Delsarte–Yudin bounds for 20 pure states on ℂP² with the soft-core repulsion 1/(1 + (r/0.6)⁶)

N = 20 pure states of a system with 3 levels act as classical particles. Unit vectors x and y have the distance r = √(1 − |⟨x,y⟩|²). The energy E sums 1/(1 + (r/0.6)⁶) over all 190 pairs, and E₀ is its minimum. Particles may coincide.

Bounds are rounded outwards (lower ones down, upper ones up). Gaps and the slack on the trial come from the printed bounds.

Write 1/(1 + (r/0.6)⁶) as f(t), with t = |⟨x,y⟩|². The zonal polynomials of ℂP² are P₁ = (3t − 1)/2, P₂ = (10t² − 8t + 1)/3, P₃ = (35t³ − 45t² + 15t − 1)/4, P₄ = (126t⁴ − 224t³ + 126t² − 24t + 1)/5, P₅ = (462t⁵ − 1050t⁴ + 840t³ − 280t² + 35t − 1)/6, … By the addition theorem, each structure factor S_k = 1 + (1/10) Σ_pairs P_k(t) is a sum of squares. For h = Σ c_k P_k,
E = 200 c₀ − 10 h(1) + Σ_pairs (f − h) + 10 Σ_(k≥1) c_k S_k,
so E₀ ≥ 200 c₀ − 10 h(1) if h ≤ f and c₁, c₂, … ≥ 0. Numerically f = 0.221 + 0.608 P₁ + 0.457 P₂ + 0.00234 P₃ − 0.225 P₄ − 0.148 P₅ + 0.000264 P₆ + … The negative P₄ term rules out h = f.

Linear programs find h, and interval arithmetic proves h ≤ f. The dual optimum (uncertified) gives a particle w partners at each contact point t, and its first negative S_k shows the least degree worth trying next.
degree | t (w) with w ≥ 0.01 | f(t) | lower bound | next S_k ≤ −0.002 (k ≤ 20) | seconds
1 | 0.298 (19) | 0.119 | 22.59 | S₂ = −2.1 | 0.04
2 | 0 (5.2), 0.411 (13.8) | 0.045, 0.186 | 27.997 | S₃ = −0.32 | 0.04
3 | 0 (5), 0.4 (13.9), 1 (0.11) | 0.045, 0.178, 1 | 28.010 | S₅ = −0.16 | 0.05
5 | 0.006 (5.2), 0.403 (13.7), 1 (0.1) | 0.045, 0.18, 1 | 28.063 | – | 0.06

The best of 300 descents puts the particles on 18 sites, to within r = 0.02: 2 sites holding 2 and 16 sites holding 1. Between sites t runs from 8×10⁻⁵ to 0.5. Its S_k start 0.017, 0.057, 0.43, 2.9, 0.27, 1.2. Its verified energy gives 28.063 ≤ E₀ ≤ 28.748. Random positions average 42.02, so the correlation energy (the amount that the upper bound saves) is 13.27. Relative to the correlation energy, the gap is 46% at degree 1, 5.7% at 2, 5.6% at 3 and 5.2% at 5.

A short certificate is exactly
h = 0.18998 + 0.4985 P₁ + 0.3115 P₂,
with h ≤ f proved on 15 subintervals. It has h(1) = 0.99998 against f(1) = 1, so E₀ ≥ 27.996. Its slack on the trial is 0.752. From unrounded values, the S_k supply 34.9% of that, including S₁ (11.2%) and S₂ (23.7%). The table shares out the rest, assigning the trial's pairs to the nearest local minimum of f − h.
t | P₁, P₂ | f | h | pairs | share of slack
0 | −0.5, 0.333 | 0.04458 | 0.04456 | 49 | 15.9%
0.411 | 0.117, −0.2 | 0.18589 | 0.18588 | 139 | 49.2%
1 | 1, 1 | 1.00000 | 0.99998 | 2 | under 0.1%

The same h gives E₀ ≥ 0.09499N² − 0.49999N for every N.
N | lower | trial's sites × occupancy | upper
18 | 21.776 | 18×1 | 22.157
19 | 24.791 | 1×2 + 17×1 | 25.381
20 | 27.996 | 2×2 + 16×1 | 28.748
21 | 31.390 | 3×2 + 15×1 | 32.267
22 | 34.97 | 4×2 + 14×1 | 35.98

Must particles come close? If all pairs have r ≥ r₀, h ≤ f is only needed there, and degree 20 gives E ≥ 28.314 for r₀ = 0.3, E ≥ 28.516 for r₀ = 0.4 and E ≥ 28.526 for r₀ = 0.5. The upper bound isn't exceeded, so this decides nothing.